Effective mass along ∇x from the ground state's density, in a hexagonal lattice with plane group p31m

In the infinite continuum, H = −∇² + (∇²√ρ)/√ρ has ground state √ρ, where

ρ = 1 − 0.08 C₁ − 0.1 C₂ − 0.08 C₃ − 0.15 C₄
C₁ = cos x + cos y + cos(x − y)
C₂ = sin(2x − y) − sin(x − 2y) − sin(x + y)
C₃ = cos 2x + cos 2y + cos(2x − 2y)
C₄ = sin(3x − 2y) + sin(3x − y) − sin(2x − 3y) − sin(2x + y) − sin(x − 3y) − sin(x + 2y)

The coordinates are the phases of the reciprocal basis vectors, in which ∇² = ∂x² + ∂x∂y + ∂y². For small k along ∇x the lowest band is φ|k|². Bound φ = m/m*, which is also a mean-field condensate's superfluid fraction at this density.

Bounds are rounded outwards (lower ones down, upper ones up). Percentages come from the printed numbers.

For periodic u, the state √ρ exp(iκ(x + u)) has energy κ²J, where J = ⟨ρ|∇(x + u)|²⟩ is a mean over the cell. The best u is exact to order κ², so φ = min J. Subdividing the cell proves 0.13 ≤ ρ ≤ 1.81, so φ ≥ 0.13. By Cauchy–Schwarz, any conserved current also gives a lower bound. A uniform one gives φ ≥ 1/⟨1/ρ⟩ ≥ 0.83. At fixed x, ρ averages to 1 − 0.08 cos x − 0.08 cos 2x, so the best u(x) gives the harmonic mean of that, φ ≤ 0.994.

Any u has a residual r = ∇·ρ∇(x + u), and correcting it would lower J by exactly ⟨r (−∇·ρ∇)⁻¹ r⟩. Replacing ρ there by its extremes puts the minimum between J − R/0.13 and J − R/1.81, where R = ⟨r (−∇²)⁻¹ r⟩. These 27 waves are needed, with −∇²f = tf:

wave | t | mean square
f₁ = sin x | 1 | 1/2
f₂ = sin y + sin(x − y) | 1 | 1
f₃ = cos(2x − y) − cos(x + y) | 3 | 1
f₄ = sin 2x | 4 | 1/2
f₅ = sin 2y + sin(2x − 2y) | 4 | 1
f₆ = cos(3x − y) − cos(2x + y) | 7 | 1
f₇ = cos(3x − 2y) − cos(x + 2y) | 7 | 1
f₈ = cos(2x − 3y) − cos(x − 3y) | 7 | 1
f₉ = cos y − cos(x − y) | 1 | 1
f₁₀ = sin(3x − y) + sin(2x + y) | 7 | 1
f₁₁ = sin(3x − 2y) + sin(x + 2y) | 7 | 1
f₁₂ = sin(2x − 3y) − sin(x − 3y) | 7 | 1
f₁₃ = cos 3y − cos(3x − 3y) | 9 | 1
f₁₄ = cos(4x − 2y) − cos(2x + 2y) | 12 | 1
f₁₅ = sin(4x − 2y) + sin(2x + 2y) | 12 | 1
f₁₆ = cos(4x − y) − cos(3x + y) | 13 | 1
f₁₇ = sin(4x − 3y) + sin(x + 3y) | 13 | 1
f₁₈ = sin 4x | 16 | 1/2
f₁₉ = sin 4y + sin(4x − 4y) | 16 | 1
f₂₀ = sin(5x − 2y) + sin(3x + 2y) | 19 | 1
f₂₁ = cos(5x − 3y) − cos(2x + 3y) | 19 | 1
f₂₂ = cos(5x − y) − cos(4x + y) | 21 | 1
f₂₃ = sin(5x − y) + sin(4x + y) | 21 | 1
f₂₄ = sin(5x − 4y) + sin(x + 4y) | 21 | 1
f₂₅ = sin 5x | 25 | 1/2
f₂₆ = sin(6x − 3y) + sin(3x + 3y) | 27 | 1
f₂₇ = sin(6x − 2y) + sin(4x + 2y) | 28 | 1

∇x·∇C₁ = −f₁ − 0.5 f₂, ∇x·∇C₂ = 1.5 f₃, ∇x·∇C₃ = −2 f₄ − f₅ and ∇x·∇C₄ = 2.5 f₆ + 2 f₇ − 0.5 f₈. So u = 0 has r = 0.08 f₁ + 0.04 f₂ − 0.15 f₃ + 0.16 f₄ + 0.08 f₅ − 0.375 f₆ − 0.3 f₇ + 0.075 f₈ and R = 0.08²×(1/2)/1 + 0.04²×1/1 + 0.15²×1/3 + 0.16²×(1/2)/4 + 0.08²×1/4 + 0.375²×1/7 + 0.3²×1/7 + 0.075²×1/7 ≈ 0.05085, giving 0.608 ≤ φ ≤ 0.972, which gains nothing from below. Next vary u in f₆.

−∇·(C₁∇f₆) = (9/4) f₃ + (13/4) f₇ + (9/2) f₁₄ + (19/4) f₁₆
−∇·(C₂∇f₆) = −(5/2) f₁ + 2 f₅ + (11/4) f₁₀ − (17/4) f₁₇ − 10 f₁₈ + (23/4) f₂₀
−∇·(C₃∇f₆) = −(3/2) f₃ − f₉ − 3 f₁₃ − 4 f₁₆ + (11/2) f₂₁ + 6 f₂₂
−∇·(C₄∇f₆) = −(1/4) f₂ + (7/4) f₁₁ + (7/4) f₁₂ + 3 f₁₅ − 4 f₁₉ − (21/4) f₂₃ − (21/4) f₂₄ − (25/2) f₂₅ + (27/4) f₂₆ + 7 f₂₇

With coefficient c₆, J = 1 + 0.75 c₆ + 7 c₆². Near its minimum, u = −0.054 f₆ has J ≈ 0.980 and
r = 0.0935 f₁ + 0.042025 f₂ − 0.15324 f₃ + 0.16 f₄ + 0.0692 f₅ + 0.003 f₆ − 0.31404 f₇ + 0.075 f₈ + 0.00432 f₉ − 0.01485 f₁₀ − 0.014175 f₁₁ − 0.014175 f₁₂ + 0.01296 f₁₃ − 0.01944 f₁₄ − 0.0243 f₁₅ − 0.00324 f₁₆ + 0.02295 f₁₇ + 0.054 f₁₈ + 0.0324 f₁₉ − 0.03105 f₂₀ − 0.02376 f₂₁ − 0.02592 f₂₂ + 0.042525 f₂₃ + 0.042525 f₂₄ + 0.10125 f₂₅ − 0.054675 f₂₆ − 0.0567 f₂₇.
Then R ≈ 0.0344 (its largest parts being 41% from f₇, 23% from f₃ and 13% from f₁), so 0.71 ≤ φ ≤ 0.97. The best u has the symmetry of ∇x·∇ρ, and all such waves up to a cutoff give:

symmetrized waves in u | J ≤ | φ ≥ | φ ≤ | width/(1 − φ) | time
14 with t ≤ 7 | 0.943 | 0.900 | 0.940 | 61% | 1 ms
34 with t ≤ 19 | 0.939 | 0.916 | 0.937 | 32% | 10 ms
78 with t ≤ 43 | 0.9347 | 0.9318 | 0.9345 | 4.1% | 1 ms
175 with t ≤ 97 | 0.93410 | 0.93381 | 0.93408 | 0.41% | 3 ms
376 with t ≤ 211 | 0.934028 | 0.934014 | 0.934027 | 0.020% | 15 ms

So 1.070632 ≤ m*/m ≤ 1.070648. Second order in ρ − 1 gives 1 − 0.05085, which is provably too high, by about 23% of 1 − φ.

Changing the modulation gives:

ρ | second order | certified φ
1 − 0.04 C₁ − 0.05 C₂ − 0.04 C₃ − 0.075 C₄ | 0.9873 | [0.9862, 0.9863]
1 + 0.04 C₁ + 0.05 C₂ + 0.04 C₃ + 0.075 C₄ | 0.9873 | [0.9875, 0.9876]
1 − 0.1 C₂ − 0.08 C₃ − 0.15 C₄ | 0.9540 | [0.9507, 0.9508]
1 − 0.08 C₁ − 0.08 C₃ − 0.15 C₄ | 0.9567 | [0.9505, 0.9506]
1 − 0.08 C₁ − 0.1 C₂ − 0.15 C₄ | 0.9540 | [0.9375, 0.9376]
1 − 0.08 C₁ − 0.1 C₂ − 0.08 C₃ | 0.9829 | [0.9815, 0.9816]